Bounds on the magnetization curve of the mixed-spin (1, 1/2) Heisenberg antiferromagnet on a bond-depleted triangular lattice, J = (1/4, 1/3, 1)

Spins 1 (A sites) and 1/2 (B and C sites) sit on an infinite triangular lattice with 1/9 of its bonds removed. Its 2D cell has nine sites (A1, A2, B, C1 to C6), and C3(0,1) is C3 shifted by (0,1) cells. Each cell's 24 bonds form three symmetry classes:
class 1, J₁ = 1/4: A1–C1, A1–C2, A1–C3(0,1), A1–C4(0,1), A1–C5(1,0), A1–C6(1,0), A2–C1(0,−1), A2–C2(−1,0), A2–C3(−1,0), A2–C4, A2–C5, A2–C6(0,−1) (making a connected net)
class 2, J₂ = 1/3: C1–C2, C1–C6, C2–C3, C3–C4, C4–C5, C5–C6 (making hexagons)
class 3, J₃ = 1: B–C1, B–C2, B–C3, B–C4, B–C5, B–C6 (making six-arm stars)
H = Σ J Sᵢ·Sⱼ − h Σ Sᶻᵢ counts each bond once, with ħ = 1. Bound the ground-state energy per site e at every h ≥ 0, and the field h* at which all spins become polarized.

Decimal bounds and ranges are rounded outwards (lower ends down, upper ends up). Gaps and the trial energy's size come from the rounded bounds.

Let c₁, c₂, c₃ be the mean of ⟨S·S⟩ over each class, and m that of ⟨Sᶻ⟩, which by site letter is m = (2/9)m(A) + (1/9)m(B) + (2/3)m(C). Then e = (1/3)c₁ + (2/9)c₂ + (2/3)c₃ − hm. A piece with total spin T has Tᶻ ≤ T, so any rising line under its levels, plotted against T, is an operator inequality in Tᶻ. Averaged over the piece's symmetry copies, it holds for these means in any state. S₁, S₂, … are a piece's spins as listed, and a sum of spins shares its letter with its quantum number.

The bond C1–A1 has levels −1, 1/2 at T = 1/2, 3/2, so c₁ ≥ max[−1, (3/2)m(A) + (3/2)m(C) − 7/4].
The bond C1–C2 has levels −3/4, 1/4 at T = 0, 1, so c₂ ≥ max[−3/4, 2m(C) − 3/4].
The bond B–C1 likewise gives c₃ ≥ max[−3/4, m(B) + m(C) − 3/4].
(a) On the six-arm star {B, C1, C2, C3, C4, C5, C6}, K = S₂+…+S₇ and T = S₁+K give S₁·K = (1/2)T(T+1) − (1/2)K(K+1) − 3/8. Its lowest level for each T is −1, −3/2, −2, 3/2 at T = 1/2, 3/2, 5/2, 7/2, and Tᶻ averages to m(B) + 6m(C). So
  6c₃ ≥ max[−2, (7/2)m(B) + 21m(C) − 43/4].
(b) On the triangle {C1, C2, A1}, T = S₁+S₂+S₃ gives S₁·S₂ + S₁·S₃ + S₂·S₃ = (1/2)T(T+1) − 7/4. Its lowest level for each T is −7/4, −3/4, 5/4 at T = 0, 1, 2, and Tᶻ averages to m(A) + 2m(C). So
  2c₁ + c₂ ≥ max[−7/4, m(A) + 2m(C) − 7/4, 2m(A) + 4m(C) − 11/4].
(c) On the triangle {B, C1, C6}, T = S₁+S₂+S₃ gives S₁·S₂ + S₁·S₃ + S₂·S₃ = (1/2)T(T+1) − 9/8. Its lowest level for each T is −3/4, 3/4 at T = 1/2, 3/2, and Tᶻ averages to m(B) + 2m(C). So
  c₂ + 2c₃ ≥ max[−3/4, (3/2)m(B) + 3m(C) − 3/2].

Minimizing e under these, with c₁ ≤ 1/2, c₂ ≤ 1/4, c₃ ≤ 1/4, |m(A)| ≤ 1, |m(B)| ≤ 1/2 and |m(C)| ≤ 1/2, gives a broken line:
h | optimal c₁, c₂, c₃ | optimal m(A), m(B), m(C) | e ≥
0 to 3/4 | −5/6, −1/12, −1/3 | −1/6, 1/3, 1/12 | −14/27 − (1/18)h
3/4 to 3/2 | −1/2, 1/4, −1/3 | 1/9, −1/6, 4/9 | −1/3 − (49/162)h
3/2 to 12/7 | 1/3, 1/4, −1/3 | 17/18, −1/6, 4/9 | −1/18 − (79/162)h
12/7 to 80/21 | 3/7, 17/84, −1/3 | 1, −3/14, 19/42 | −13/378 − (1/2)h
above 80/21 | 1/2, 1/4, 1/4 | 1, 1/2, 1/2 | 7/18 − (11/18)h
As e is concave in h, and its slope is at least −11/18, only the corners need proof, each by a positive combination of the inequalities:
  h = 0: e = (5/9)c₃ + (1/6)(2c₁ + c₂) + (1/18)(c₂ + 2c₃) ≥ −5/27 − 7/24 − 1/24 = −14/27
  h = 3/4: e = (5/9)c₃ + (1/6)(2c₁ + c₂ − m(A) − 2m(C)) + (1/36)(2c₂ + 4c₃ − 3m(B) − 6m(C)) ≥ −5/27 − 7/24 − 1/12 = −121/216
  h = 3/2: e = (1/18)(−c₂) + (4/9)c₃ + (1/6)(2c₁ + c₂ − 2m(A) − 4m(C)) + (1/18)(2c₂ + 4c₃ − 3m(B) − 6m(C)) ≥ −1/72 − 4/27 − 11/24 − 1/6 = −85/108
  h = 12/7: e = (1/21)(2c₁ − 3m(A) − 3m(C)) + (176/441)c₃ + (1/196)(12c₃ − 7m(B) − 42m(C)) + (5/42)(2c₁ + c₂ − 2m(A) − 4m(C)) + (13/252)(2c₂ + 4c₃ − 3m(B) − 6m(C)) ≥ −1/6 − 176/1323 − 43/392 − 55/168 − 13/84 = −337/378
  h = 80/21: e = (88/189)(−m(A)) + (1/21)(2c₁ − 3m(A) − 3m(C)) + (29/756)(12c₃ − 7m(B) − 42m(C)) + (5/42)(2c₁ + c₂ − 2m(A) − 4m(C)) + (13/252)(2c₂ + 4c₃ − 3m(B) − 6m(C)) ≥ −88/189 − 1/6 − 1247/1512 − 55/168 − 13/84 = −733/378

Trial states give upper bounds. In the cone state the spins have azimuth 0° at A1, 0° at A2, 0° at B, 180° at C1, 180° at C2, 180° at C3, 180° at C4, 180° at C5, 180° at C6 in every cell, and one polar angle θ. So e ≤ −(5/18) sin²θ + (7/18) cos²θ − (11/18)h cos θ, which is least at cos θ = (11/24)h, up to 1.
State 1 has A1, A2 and B down and the rest up: c₁ = −1/2, c₂ = 1/4, c₃ = −1/4 and m = 1/18, so e ≤ −5/18 − (1/18)h.
State 2 has B down and the rest up: c₁ = 1/2, c₂ = 1/4, c₃ = −1/4 and m = 1/2, so e ≤ 1/18 − (1/2)h.
State 3 has all spins up: c₁ = 1/2, c₂ = 1/4, c₃ = 1/4 and m = 11/18, so e ≤ 7/18 − (11/18)h.

The pieces are added one at a time below. Gaps are relative to 0.277, the size of the trial energy at h = 0. The last column is what the inequalities allow once e is at most the trial energy, before that is rounded.
h | e ≥ from bonds | with (a) | with (b) | with (c) | e ≤ | gap | m over its saturated value
0 | −1.000 | −0.723 | −0.556 | −0.519 | −0.277 (state 1) | 87% | ≤ 0.56
1 | −1.112 | −0.880 | −0.658 | −0.636 | −0.444 (state 2) | 69% | ≤ 0.88
2 | −1.334 | −1.130 | −1.065 | −1.035 | −0.944 (state 2) | 33% | 0.51 to 0.90
3 | −1.778 | −1.579 | −1.565 | −1.535 | −1.444 (state 3) | 33% | 0.71 to 1.00

Above h = 80/21 the lower bound equals the polarized state's energy, so h* ≤ 80/21. The cone is lower than that state up to h = 24/11. Small tilts εu, with u = 0, 0, 5, −1, −1, −1, −1, −1, −1 on A1, A2, B, C1, C2, C3, C4, C5, C6, do better. As Σ(uᵢ − uⱼ)² is 12, 0 and 216 by class, they change a cell's energy by ε²/2 times hΣSᵢuᵢ² − ΣJSᵢSⱼ(uᵢ − uⱼ)² = (31/2)h − 111/2, which is negative for h < 111/31. So 3.580 ≤ h* ≤ 3.810.